Three charges: a lower bound from the local energy, built term by term

Particles 1, 2 and 3 move with masses 1, 2 and 2 and charges −1, −1 and 4, and their centre of mass is at rest. The distances of 1 and 2 from 3 are a and b, and from each other u. Throughout, ∇² stands for Σ∇ᵢ²/mᵢ and ∇f·∇g for Σ∇ᵢf·∇ᵢg/mᵢ, summed over the moving particles. E is the ground-state energy. In units with ħ = 1, in which the Coulomb energy of unit charges at unit distance is 1,
  H = −∇²/2 + V, with V = −4/a − 4/b + 1/u.
A large variational calculation gives E ≈ −11.7006 (computed), and the continuum starts at −8. The task is to prove a lower bound without a basis set.

The configurations are |a − b| ≤ u ≤ a + b. The cosines of the triangle's angles at 1, 2 and 3 are c₁ = (a² + u² − b²)/(2au), c₂ = (b² + u² − a²)/(2bu) and c = (a² + b² − u²)/(2ab). The lowest state is unique and has no nodes, so it is a function of a, b and u. With Δ = ∇²,
  |∇a|² = 3/2, |∇b|² = 1, |∇u|² = 3/2, ∇a·∇b = c/2, ∇a·∇u = c₁, ∇b·∇u = c₂/2, Δa = 3/a, Δb = 2/b, Δu = 3/u.

The local energy of φ = exp(−S) is
  W = Hφ/φ = V + ΔS/2 − |∇S|²/2.
For any state ψ of this form, integration by parts gives ⟨ψ|H − W|ψ⟩ = ∫|∇ψ − ψ∇φ/φ|²/2 ≥ 0, so E ≥ inf W (Barta's inequality). Here S must be finite inside the region. It may have cusps, but no kink across a surface, which would add a delta function to W. W is concave in the coefficients of S, so optimizing them is a convex problem with one constraint for each configuration, and only a few constraints are active. Adding a multiple of f to S changes W at the rate Δf/2 − ∇S·∇f. It can raise the best bound by at most its coefficient times the sum of these rates, weighted by the active constraints' Lagrange multipliers. Limits are for ε → 0⁺. Where W diverges, the constraint is that its leading coefficient is not negative, and the rates are those of that coefficient. The rates use the printed coefficients. Multipliers and optimized values are only computed. The multipliers add up to 1, apart from those where W diverges, and negligible ones are left out. “Proved” means that W ≥ the bound, with its denominators cleared, was verified rigorously for all configurations by Bernstein subdivision. Proved bounds are rounded down, and the gaps and their percentages come from the bounds and E as printed.

Start with S = αa + βb + γu, for which
  W = (3α − 8)/(2a) + (β − 4)/b + (3γ + 2)/(2u) − 3α²/4 − β²/2 − 3γ²/4 − αβc/2 − αγc₁ − βγc₂/2.
With γ = 0, β = 4 and α = 2.7, E ≥ −18.9 is proved, which leaves a gap of 7.2 to the computed E.
At the optimum, the active constraints are:
  (1) a = 1/ε + 0.5, b = 0.5, u = 1/ε (particle 1 far away, in line on the same side of 3): W → −3α²/4 − αβ/2 − αγ − β²/2 + βγ/2 − 3γ²/4 + 2β − 8, multiplier 0.5
  (2) a = 0.5, b = 1/ε + 0.5, u = 1/ε (particle 2 far away, in line on the same side of 3): W → −3α²/4 − αβ/2 + αγ − β²/2 − βγ/2 − 3γ²/4 + 3α − 8, multiplier 0.5
  (3) a = 0.5 + ε, b = ε, u = 0.5 (particle 2 at 3, in line on the same side of 3): εW → β − 4, multiplier 4.3
  (4) a = ε, b = 0.5 + ε, u = 0.5 (particle 1 at 3, in line on the same side of 3): εW → 3α/2 − 4, multiplier 3
Constraint (1) lies on a = 1/ε + ℓ, b = ℓ, u = 1/ε for some ℓ, where
  W → (β − 4)/ℓ − (0.5α + β − 0.5γ)²/2 − 5(α + γ)²/8.

Each new term comes from a scan of simple ones, with constants sized from the variational wave function. Every candidate in turn is added, with all the coefficients roughly optimized, and one is picked by how much of the gap it closes, with a penalty for a long Δf. The other candidates shown are sampled afterwards, favouring those that gain, but leaving out any that beat it or nearly tie. Pairs of the candidates shown are tried too, though some may be skipped. A pair is kept only if it looks clearly better than those tried that include the term picked and have no tiny coefficient. The search also tries dropping a term that it added earlier, or changing any constant in it. These tries are reported only when they are adopted.

Round 1. About 190 candidates are tried for a term δf, including these:
  f = (u − a)²/(0.3 + b)², Δf = −6(u − a)/(a(0.3 + b)²) + 6(u − a)/(u(0.3 + b)²) + 2(3 − 2c₁)/(0.3 + b)² − 4(u − a)²/(b(0.3 + b)³) + 4(c − c₂)(u − a)/(0.3 + b)³ + 6(u − a)²/(0.3 + b)⁴.
  f = ab/(a + b), Δf = (2a⁴ + a³b + ab³ − abu² + 3b⁴)/(ab(a + b)³).
  f = b²/(a + u), Δf = 6/(a + u) − 3b²/(a(a + u)²) − 3b²/(u(a + u)²) − 2b(c + c₂)/(a + u)² + 2b²(3 + 2c₁)/(a + u)³.
  f = ln(0.2 + u²), Δf = 9/(0.2 + u²) − 6u²/(0.2 + u²)².
  f = a²/(b + u), Δf = 9/(b + u) − 2a²/(b(b + u)²) − 3a²/(u(b + u)²) − 2a(c + 2c₁)/(b + u)² + a²(5 + 2c₂)/(b + u)³.
With all the coefficients optimized again:
  f | rates at (1), (2), (3), (4) | weighted sum | best δ | bound
  (u − a)²/(0.3 + b)² | −5.6, 0, 0, −2.3 | −9.7 | no gain (meaning under about 1% of what is left to gain)
  ab/(a + b) | −3.4, −3.1, 1, 1.5 | 5.6 | 0.66 | −16.65
  b²/(a + u) | 0, −8.4, 0, −1.5 | −8.7 | −0.34 | −17.81
  ln(0.2 + u²) | 0, 0, 0, 0 | 0 | no gain
  a²/(b + u) | −8.1, 0, −1, 0 | −8.4 | −0.48 | −16.75
Keep ab/(a + b), so that S = αa + βb + γu + δab/(a + b).
With δ = 0.7, γ = 1.4, β = 3.3 and α = 2.04, E ≥ −16.8 is proved, which leaves a gap of 5.1.
At the optimum, the active constraints are:
  (1) a = 1/ε² + 1/ε, b = 1/ε, u = 1/ε² (both far away, in line on the same side of 3): W → −3α²/4 − αβ/2 − αγ − αδ/2 − β²/2 + βγ/2 − βδ − 3γ²/4 + γδ/2 − δ²/2, multiplier 1
  (2) a = 1/ε + ε, b = ε, u = 1/ε (particle 2 at 3, particle 1 far away, in line on the same side of 3): εW → β + δ − 4, multiplier 2.5
  (3) a = 0.45ε, b = ε, u = 1.45ε (both at 3, in line on opposite sides of 3): εW → 10α/3 + β + 30γ/29 + 71387δ/73167 − 3184/261, multiplier 1.9

Round 2. About 190 candidates are tried for a term ηf, including these:
  f = 1/(5 + a + b + u), Δf = −3/(a(5 + a + b + u)²) − 2/(b(5 + a + b + u)²) − 3/(u(5 + a + b + u)²) + 2(4 + c + 2c₁ + c₂)/(5 + a + b + u)³.
  f = b²/(a + u).
  f = ln(1 + a + b), Δf = 3/(a(1 + a + b)) + 2/(b(1 + a + b)) − (5 + 2c)/(2(1 + a + b)²).
  f = bu/(3 + b + u), Δf = 3b/(u(3 + b + u)) + 2u/(b(3 + b + u)) + c₂/(3 + b + u) − b(6 + c₂)/(3 + b + u)² − u(4 + c₂)/(3 + b + u)² + bu(5 + 2c₂)/(3 + b + u)³.
  f = (b − u)²/(2 + a), Δf = 4(b − u)/(b(2 + a)) − 6(b − u)/(u(2 + a)) + (5 − 2c₂)/(2 + a) − 3(b − u)²/(a(2 + a)²) + 2(2c₁ − c)(b − u)/(2 + a)² + 3(b − u)²/(2 + a)³.
  f = ln(0.5 + a), Δf = 3/(a(0.5 + a)) − 3/(2(0.5 + a)²).
  f = a(b − u)/(1 + b + u).
With all the coefficients optimized again:
  f | rates at (1), (2), (3) | weighted sum | best η | bound
  1/(5 + a + b + u) | 0, 0, −0.21 | −0.40 | −20 | −13.6
  b²/(a + u) | 0, 0, 1.1 | 2.1 | 0.096 | −16.5
  ln(1 + a + b) | 0, 0, 4.3 | 8.2 | 0.84 | −13.4
  bu/(3 + b + u) | −4.3, 1, 0 | −1.8 | −0.33 | −16.1
  (b − u)²/(2 + a) | 11, −2, 0 | 6 | 0.067 | −16.3
  ln(0.5 + a) | 0, 0, 6.7 | 13 | 0.50 | −14.7
  a(b − u)/(1 + b + u) | −2.2, 2, 0 | 2.8 | no gain
Keep ln(1 + a + b), so that S = αa + βb + γu + δab/(a + b) + η ln(1 + a + b).
With η = 0.9, δ = 1.5, γ = 0.9, β = 2.7 and α = 1.26, E ≥ −13.5 is proved, which leaves a gap of 1.8.
At the optimum, the active constraints are:
  (1) a = 0.214, b = 0.268, u = 0.392 (108° apart as seen from 3): multiplier 0.45
  (2) a = 1.156, b = 0.186, u = 0.97 (in line on the same side of 3): multiplier 0.44
  (3) a = 0.2, b = 1.2, u = 1 (in line on the same side of 3): multiplier 0.11

Round 3. About 180 candidates are tried for a term ζf, including these:
  f = ln(2 + u²), Δf = 9/(2 + u²) − 6u²/(2 + u²)².
  f = (a − b)²/(2 + u)², Δf = 6(a − b)/(a(2 + u)²) − 4(a − b)/(b(2 + u)²) + (5 − 2c)/(2 + u)² − 6(a − b)²/(u(2 + u)³) + 4(a − b)(c₂ − 2c₁)/(2 + u)³ + 9(a − b)²/(2 + u)⁴.
  f = 1/(1 + a + u), Δf = −3/(a(1 + a + u)²) − 3/(u(1 + a + u)²) + 2(3 + 2c₁)/(1 + a + u)³.
  f = (a − b)²/(0.2 + u), Δf = 6(a − b)/(a(0.2 + u)) − 4(a − b)/(b(0.2 + u)) + (5 − 2c)/(0.2 + u) − 3(a − b)²/(u(0.2 + u)²) + 2(a − b)(c₂ − 2c₁)/(0.2 + u)² + 3(a − b)²/(0.2 + u)³.
  f = ln(1 + (a − b)²), Δf = 6(a − b)/(a(1 + (a − b)²)) − 4(a − b)/(b(1 + (a − b)²)) + (5 − 2c)/(1 + (a − b)²) + 2(2c − 5)(a − b)²/(1 + (a − b)²)².
With all the coefficients optimized again:
  f | rates at (1), (2), (3) | weighted sum | best ζ | bound
  ln(2 + u²) | 0.29, 0.59, 1.1 | 0.51 | 1.3 | −13.07
  (a − b)²/(2 + u)² | 0.44, −1.1, −1.6 | −0.46 | −0.85 | −13.19
  1/(1 + a + u) | 0.10, 0.53, −0.75 | 0.20 | 0.22 | −13.41
  (a − b)²/(0.2 + u) | 4.3, −8.7, −12 | −3.2 | −0.22 | −12.87
  ln(1 + (a − b)²) | 2.4, −5.0, −6.8 | −1.9 | −0.18 | −13.25
Keep (a − b)²/(0.2 + u), so that S = αa + βb + γu + δab/(a + b) + η ln(1 + a + b) + ζ(a − b)²/(0.2 + u).
With ζ = −0.22, η = 0.45, δ = 0.43, γ = 0.7, β = 3.2 and α = 1.8, E ≥ −12.9 is proved, which leaves a gap of 1.2.
At the optimum, the active constraints are:
  (1) a = 0.669, b = 0.235, u = 0.61 (65° apart as seen from 3): multiplier 0.8
  (2) a = 0.26, b = 0.36, u = 0.42 (84° apart as seen from 3): multiplier 0.19
  (3) a = 0.05, b = 0.07, u = 0.12 (in line on opposite sides of 3): multiplier 0.01
  (4) a = ε, b = 1/ε + ε, u = 1/ε (particle 1 at 3, particle 2 far away, in line on the same side of 3): εW → 3α/2 + 3δ/2 − 3ζ − 4, multiplier 0.16
  (5) a = 0.15ε, b = ε, u = 1.15ε (both at 3, in line on opposite sides of 3): εW → 10α + β + 30γ/23 + 78827δ/12167 + 11η − 2056/69, multiplier 0.069

Round 4. About 180 candidates are tried for a term κf, including these:
  f = a(b − u)/(1 + b + u).
  f = (b − u)²/(2 + a)², Δf = 4(b − u)/(b(2 + a)²) − 6(b − u)/(u(2 + a)²) + (5 − 2c₂)/(2 + a)² − 6(b − u)²/(a(2 + a)³) + 4(2c₁ − c)(b − u)/(2 + a)³ + 9(b − u)²/(2 + a)⁴.
  f = (a − b)²/(0.5 + u), Δf = 6(a − b)/(a(0.5 + u)) − 4(a − b)/(b(0.5 + u)) + (5 − 2c)/(0.5 + u) − 3(a − b)²/(u(0.5 + u)²) + 2(a − b)(c₂ − 2c₁)/(0.5 + u)² + 3(a − b)²/(0.5 + u)³.
  f = u/(1 + a + b), Δf = 3/(u(1 + a + b)) − (2c₁ + c₂)/(1 + a + b)² − 3u/(a(1 + a + b)²) − 2u/(b(1 + a + b)²) + u(5 + 2c)/(1 + a + b)³.
  f = au/(a + b + u), Δf = 3a/(u(a + b + u)) + 3u/(a(a + b + u)) + 2c₁/(a + b + u) − a(6 + 2c₁ + c₂)/(a + b + u)² − 2au/(b(a + b + u)²) − u(6 + c + 2c₁)/(a + b + u)² + 2au(4 + c + 2c₁ + c₂)/(a + b + u)³.
  f = abu/(0.5 + a + b + u)³.
  f = 1/(0.5 + a + b + u), Δf = −3/(a(0.5 + a + b + u)²) − 2/(b(0.5 + a + b + u)²) − 3/(u(0.5 + a + b + u)²) + 2(4 + c + 2c₁ + c₂)/(0.5 + a + b + u)³.
With all the coefficients optimized again:
  f | rates at (1), (2), (3), (4), (5) | weighted sum | best κ | bound
  a(b − u)/(1 + b + u) | 0.22, −0.44, −2.2, 0, 0 | 0.070 | no gain
  (b − u)²/(2 + a)² | 0.32, 0.35, 0.21, 0, 0 | 0.32 | 0.65 | −12.71
  (a − b)²/(0.5 + u) | −0.14, 2.0, 4.7, −3, 0 | −0.17 | no gain
  u/(1 + a + b) | 0.21, −0.23, 1.7, 0, 1.3 | 0.23 | 0.51 | −12.83
  au/(a + b + u) | −0.58, 0.33, 10, 0.75, 4.7 | 0.14 | no gain
  abu/(0.5 + a + b + u)³ | −0.078, −0.099, 0.43, 0, 0 | −0.077 | −16 | −12.53
  1/(0.5 + a + b + u) | 1.3, 1.4, −70, 0, −49 | −2.8 | −0.083 | −12.79
Keep abu/(0.5 + a + b + u)³, so that S = αa + βb + γu + δab/(a + b) + η ln(1 + a + b) + ζ(a − b)²/(0.2 + u) + κabu/(0.5 + a + b + u)³.
With κ = −16, ζ = −0.27, η = 1.21, δ = 1.36, γ = 0.58, β = 2.73 and α = 1.343, E ≥ −12.56 is proved, which leaves a gap of 0.86.
At the optimum, the active constraints are:
  (1) a = 0.53, b = 0.37, u = 0.52 (68° apart as seen from 3): multiplier 0.5
  (2) a = 0.575, b = 0.143, u = 0.546 (71° apart as seen from 3): multiplier 0.36
  (3) a = 1/ε², b = 1/ε, u = 1/ε² + 1/ε (both far away, in line on opposite sides of 3): multiplier 0.04
  (4) a = 0.143, b = 0.168, u = 0.245 (104° apart as seen from 3): multiplier 0.04
  (5) a = 0.06, b = 0.54, u = 0.52 (67° apart as seen from 3): multiplier 0.04
  (6) a = 1/ε, b = 1/ε² + 1/ε, u = 1/ε² (both far away, in line on the same side of 3): multiplier 0.02

Round 5. About 180 candidates are tried for a term νf, including these:
  f = a/(3 + b + u), Δf = 3/(a(3 + b + u)) − (c + 2c₁)/(3 + b + u)² − 2a/(b(3 + b + u)²) − 3a/(u(3 + b + u)²) + a(5 + 2c₂)/(3 + b + u)³.
  f = ln(3 + b² + u²), Δf = (45 + 2a² + 9b² + 7u²)/(3 + b² + u²)².
  f = ln(0.5 + b²), Δf = 6/(0.5 + b²) − 4b²/(0.5 + b²)².
  f = abu/(0.5 + a + b + u)².
  f = u²/(0.3 + a + b), Δf = 9/(0.3 + a + b) − 3u²/(a(0.3 + a + b)²) − 2u²/(b(0.3 + a + b)²) − 2u(2c₁ + c₂)/(0.3 + a + b)² + u²(5 + 2c)/(0.3 + a + b)³.
  f = (u − a)²/(0.3 + b)².
With all the coefficients optimized again:
  f | rates at (1), (2), (3), (4), (5), (6) | weighted sum | best ν | bound
  a/(3 + b + u) | −0.31, −0.54, 0, 2.0, 5.1, 0 | −0.065 | −0.45 | −12.52
  ln(3 + b² + u²) | 0.31, 0.97, 0, 1.4, 0.20, 0 | 0.57 | 0.43 | −12.42
  ln(0.5 + b²) | −0.80, 3.3, 0, 3.2, −2.6, 0 | 0.81 | 0.047 | −12.51
  abu/(0.5 + a + b + u)² | −0.20, 0.10, −1.2, 0.16, 1.8, −1.3 | −0.060 | −1.3 | −12.50
  u²/(0.3 + a + b) | 1.5, 1.1, −4.4, 1.7, −2.5, 11 | 1.2 | 0.50 | −12.19
  (u − a)²/(0.3 + b)² | 3.3, 4.7, 0, 0.39, −19, 0 | 2.6 | 0.033 | −12.48
Keep u²/(0.3 + a + b), so that S = αa + βb + γu + δab/(a + b) + η ln(1 + a + b) + ζ(a − b)²/(0.2 + u) + κabu/(0.5 + a + b + u)³ + νu²/(0.3 + a + b).
With ν = 0.5, κ = −10, ζ = −0.18, η = 1, δ = 1.33, γ = 0.08, β = 2.862 and α = 1.51, E ≥ −12.21 is proved, which leaves a gap of 0.51.

So far, S = 1.51a + 2.862b + 0.08u + 1.33ab/(a + b) + ln(1 + a + b) − 0.18(a − b)²/(0.2 + u) − 10abu/(0.5 + a + b + u)³ + 0.5u²/(0.3 + a + b)
gives E ≥ −12.21. The gap is 7.1% of the first one, and 14% of the binding energy. Optimized, all the terms give −12.19, and leaving out one that was added earlier would give:
  without ab/(a + b): −12.94
  without ln(1 + a + b): −15.7
  without (a − b)²/(0.2 + u): −12.55
  without abu/(0.5 + a + b + u)³: −12.73

The search went further. Those steps are left out, as each gained little or was not proved, but they did lead to a better bound. The best one proved is E ≥ −12.13, which leaves a gap of 0.43, and comes from
  S = 1.553a + 2.92b − 0.07u + 1.12ab/(a + b) + 0.93 ln(1 + a + b) − 0.2(a − b)²/(0.2 + u) − 8abu/(0.5 + a + b + u)³ + 0.4u²/(0.3 + a + b) + 0.5 ln(2 + u²).